A strict-correlation bound on the ground state of three electrons hopping on 12 sites of a triangular lattice

A finite lattice model has three spin-½ electrons, at most two per site. Along two unit vectors at 60°, the sites are A (6,0), B (6,1), C (3,2), D (4,2), E (5,2), F (3,3), G (4,3), H (1,4), J (2,4), K (3,4), L (1,5), M (0,6):

        A
         B
    C D E
     F G
  H J K
   L
  M

The softened Coulomb pair energy 240/(r + 2) is rounded to w = 80, 64, 60, 52, 48, 44, 43, 40, 38, 36, 34, 32, 30 at squared distances r² = 1, 3, 4, 7, 9, 12, 13, 16, 19, 21, 25, 31, 36. A pair on one site has w = 120. With n_i counting the particles on site i, the Hamiltonian is Ĥ = T + W, where W is the total repulsion and T hops with amplitude −t = −20 along the bonds AB, BE, CD, CF, DE, DF, DG, EG, FG, FJ, FK, GK, HJ, HL, JK, JL, LM. E₀ is its lowest eigenvalue.

Bounds are rounded outwards (lower ones down, upper ones up). Gaps come from the printed numbers.

The pair energies are
    A   B   C   D   E   F   G   H   J   K   L   M
A 120  80  52  60  64  48  52  36  40  43  34  30
B     120  52  64  80  52  60  38  43  48  36  32
C         120  80  60  80  64  60  64  60  52  43
D             120  80  80  80  52  60  64  48  40
E                 120  64  80  44  52  60  43  36
F                     120  80  64  80  80  60  48
G                         120  52  64  80  52  43
H                             120  80  60  80  64
J                                 120  80  80  60
K                                     120  64  52
L                                         120  80
M                                             120

Upper bounds. Without hopping, a best configuration (list of occupied sites) is ACM, with repulsion 52 + 30 + 43 = 125, so E₀ ≤ 125. A trial vector from diagonalizing 792 states of least |S_z| gives E₀ ≤ 1.96, with ⟨n⟩ = A 0.21, B 0.32, C 0.12, D 0.28, E 0.27, F 0.32, G 0.28, H 0.19, J 0.24, K 0.17, L 0.38, M 0.23 (rounding makes them total 3.01). Gaps are relative to the 123.04 that hopping gains.

Lower bounds. For any potential u, Ĥ = (T + Σ u_i n_i) + (W − Σ u_i n_i). The first part describes free fermions, and is at least the sum of its lowest filled levels, which are rounded down here. The second is classical, and is at least its minimum over the 352 configurations.
1. Take u = 0. The filled levels sum to −2·70.70 − 44.77 = −186.17. The classical minimum is 125, at ACM (tied with AGM and AKM). So E₀ ≥ −61.17 (gap 51%).
2. Take the mean field of the trial occupations, Σ_{j≠i} w_ij ⟨n_j⟩ + 60⟨n_i⟩, rounded and shifted: u = (2, 12, 33, 42, 33, 46, 43, 24, 42, 41, 20, 0). The filled levels sum to −2·31.39 − 21.04 = −83.82. The classical minimum is 164 − 98 = 66, at EHK. So E₀ ≥ −17.82 (gap 16%).
3. Maximize over u, which is Kohn–Sham theory with the strictly correlated functional, and round: u = (0, 11, 31, 43, 30, 43, 43, 23, 41, 38, 22, 3). The filled levels sum to −2·32.47 − 20.86 = −85.80. The classical minimum is 156 − 84 = 72, at AGJ (tied with 12 others). So E₀ ≥ −13.80 (gap 13%).

Before u is rounded, mixtures of the free ground states and of the classical minima share one density, A 0.20, B 0.26, C 0.13, D 0.28, E 0.25, F 0.37, G 0.29, H 0.20, J 0.29, K 0.21, L 0.33, M 0.18 (uncertified; rounding makes them total 2.99). The determinant of the filled levels is itself a trial state, with energy at most 10.0. The gap of 15.76 has two sources: the trial vector lies 4.54 above step 3's sum of levels and 11.22 above its classical minimum. Eight of the vector's likeliest configurations are
configuration | repulsion W | Σu | W − Σu above its minimum | probability
BFL | 52 + 36 + 60 = 148 | 76 | 0 | 0.029
EFL | 64 + 43 + 60 = 167 | 95 | 0 | 0.023
BGL | 60 + 36 + 52 = 148 | 76 | 0 | 0.022
BDL | 64 + 36 + 48 = 148 | 76 | 0 | 0.020
AFL | 48 + 34 + 60 = 142 | 65 | 5 | 0.018
BFM | 52 + 32 + 48 = 132 | 57 | 3 | 0.016
DEL | 80 + 48 + 43 = 171 | 95 | 4 | 0.016
EGL | 80 + 43 + 52 = 175 | 95 | 8 | 0.016

Changing the hopping, with u optimized anew and each gap relative to that hopping's gain:
t | E₀ ≥, with u = 0 | E₀ ≥, best u | E₀ ≤ | gap
2 | 106.3 | 117.64 | 118.62 | 15%
5 | 78.4 | 101.45 | 104.60 | 15%
15 | −14.7 | 28.43 | 41.01 | 15%
20 | −61.2 | −13.80 | 1.96 | 13%
50 | −340.4 | −285.14 | −266.10 | 4.9%
200 | −1736.6 | −1677.55 | −1657.54 | 1.1%